Binary alloy on the flattened diamond lattice, with V₁, V₂ and W

The infinite flattened diamond lattice has sites (0,0,0), (1,1,1), repeated with periods (0,0,4), (2,0,2) and (0,2,2), with metric R² = 7x² + 7y² + z². Each site has an occupation n = 0 or 1, and H = Σ V nᵢnⱼ + Σ W nᵢnⱼnₖ, counting each pair once, with couplings labelled by symmetry class. A solute atom has n = 1, and a host atom n = 0. W acts on every image of the triangle (0,0,0), (1,1,1), (2,0,2) (4 per site).

class | R² | example | pairs per site
1 | 15 | (0,0,0) to (1,1,1) | 2
2 | 16 | (0,0,0) to (0,0,4) | 1

Bound the least energy per site E₀ at each concentration θ from 0 to 1, for (V₁, V₂, W) = (8, 1, 2), (8, 7, 1) and (6, 6, −1).

With spatial averages θ = ⟨n⟩, P = ⟨nᵢnⱼ⟩ and T = ⟨nᵢnⱼnₖ⟩, the energy per site is E = 2V₁P₁ + V₂P₂ + 4WT. An inequality that holds in every state of a small cluster can be averaged over all the cluster's symmetry images. That makes it a linear constraint on these moments in any configuration, periodic or not. Below, a, b, c, … are the values on a cluster's sites, in order, and brackets give the classes of their pairs. Coexisting domains of two structures attain the chord between their points (θ, E). Kanamori's method proves a chord to be E₀ by writing E minus the chord as a sum of nonnegative terms.

For (8, 1, 2), E = 16P₁ + P₂ + 8T. A search of periodic cells suggests these structures, with moments (θ, P₁, P₂, T):
I: the pure host; (0, 0, 0, 0); E = 0
II: solute atoms only where z ≡ 0, 2 mod 5 (10-site cell, space group I4₁/amd); (2/5, 0, 0, 0); E = 0
III: solute atoms only where x ≡ 1 mod 2 (2-site cell, space group I-4m2); (1/2, 0, 1/2, 0); E = 1/2
IV: host atoms only where z ≡ 0, 2 mod 5 (10-site cell, space group I4₁/amd); (3/5, 1/5, 1/5, 0); E = 17/5
V: host atoms only where z ≡ 0 mod 3 (6-site cell, space group I4₁/amd); (2/3, 1/3, 1/3, 0); E = 17/3
VI: the pure solute; (1, 1, 1, 1); E = 25

Chord I–II is exact, as E = 16P₁ + P₂ + 8T ≥ 0.
On the tetrahedron a (0,0,0), b (1,1,1), c (2,0,2), d (0,0,4) [ab, bc in class 1; ad in 2; ac, cd in a further class 4, with R² = 32; abc in T], L₁ = ⟨ad(1−c) + c(1−a)(1−d) + 2(1−a)(1−b)(1−c)⟩ = 2 − 5θ + 4P₁ + P₂ − 2T ≥ 0.
Chord II–III is exact, as E − (5θ − 2) = L₁ + 12P₁ + 10T ≥ 0.
On (0,0,0), (1,1,1) [in class 1], L₂ = ⟨(1−a)(1−b)⟩ = 1 − 2θ + P₁ ≥ 0.
Chord III–IV is exact, as E − (29θ − 14) = L₁ + 12L₂ + 10T ≥ 0.
On (0,0,0), (0,0,4) [in class 2], L₃ = ⟨(1−a)(1−b)⟩ = 1 − 2θ + P₂ ≥ 0.
Chord IV–V is exact, as E − (34θ − 17) = 16L₂ + L₃ + 8T ≥ 0.
On the triangle a (0,0,0), b (1,1,1), c (2,0,2) [ab, bc in class 1; abc in T], L₄ = ⟨b(1−a)(1−c)⟩ = θ − 2P₁ + T ≥ 0.
Chord V–VI is exact, as E − (58θ − 33) = 32L₂ + L₃ + 8L₄ ≥ 0.

The formation energies E − 25θ are −10 (II), −12 (III), −58/5 (IV) and −11 (V). A linear program at fixed θ also bounds E₀, starting from the range that the one-site moment leaves each term alone (Fréchet's inequalities). The table gives its bound at the θ of II, III, IV and V as larger clusters are admitted, and the worst gap there, relative to the 19/4 by which III beats a random arrangement with the same θ, which has E = 21/4.

θ | 2/5 | 1/2 | 3/5 | 2/3 | gap
each term alone (Fréchet) | 0 | 0 | 17/5 | 17/3 | 11%
plus L on ≤ 3 sites | 0 | 0 | 17/5 | 17/3 | 11%
plus L on ≤ 4 sites | 0 | 1/2 | 17/5 | 17/3 | 0

For (8, 7, 1), E = 16P₁ + 7P₂ + 4T. The candidates are:
I: θ = 0, E = 0
II: θ = 2/5, E = 0
VII: solute atoms only where x + y − z ≡ 0, 5 mod 8 (4-site cell, space group C2/m); (1/2, 1/8, 0, 0); E = 2
IV: θ = 3/5, E = 23/5
V: θ = 2/3, E = 23/3
VI: θ = 1, E = 27

Chord I–II is exact, as E = 16P₁ + 7P₂ + 4T ≥ 0.
Chord II–VII is exact, as E − (20θ − 8) = 4L₁ + 3P₂ + 12T ≥ 0.
Chord VII–IV is exact, as E − (26θ − 11) = 4L₁ + 3L₃ + 12T ≥ 0.
Chord IV–V is exact, as E − (46θ − 23) = 16L₂ + 7L₃ + 4T ≥ 0.
Chord V–VI is exact, as E − (58θ − 31) = 24L₂ + 7L₃ + 4L₄ ≥ 0.
The formation energies E − 27θ are −54/5 (II), −23/2 (VII), −58/5 (IV) and −31/3 (V).

For (6, 6, −1), E = 12P₁ + 6P₂ − 4T. The candidates are:
I: θ = 0, E = 0
II: θ = 2/5, E = 0
VII: θ = 1/2, E = 3/2
IV: θ = 3/5, E = 18/5
VI: θ = 1, E = 14

On the sites of L₄, ⟨ab(1−c) + bc(1−a)⟩ = 2P₁ − 2T, so L₅ = P₁ − T ≥ 0.
Chord I–II is exact, as E = 4L₅ + 8P₁ + 6P₂ ≥ 0.
Chord II–VII is exact, as E − (15θ − 6) = 3L₁ + 3P₂ + 2T ≥ 0.
Chord VII–IV is exact, as E − (21θ − 9) = 3L₁ + 3L₃ + 2T ≥ 0.
Chord IV–VI is exact, as E − (26θ − 12) = 2L₁ + 4L₂ + 4L₃ ≥ 0.
The formation energies E − 14θ are −28/5 (II), −11/2 (VII) and −24/5 (IV).

The searches whose results were kept took 0.7 s.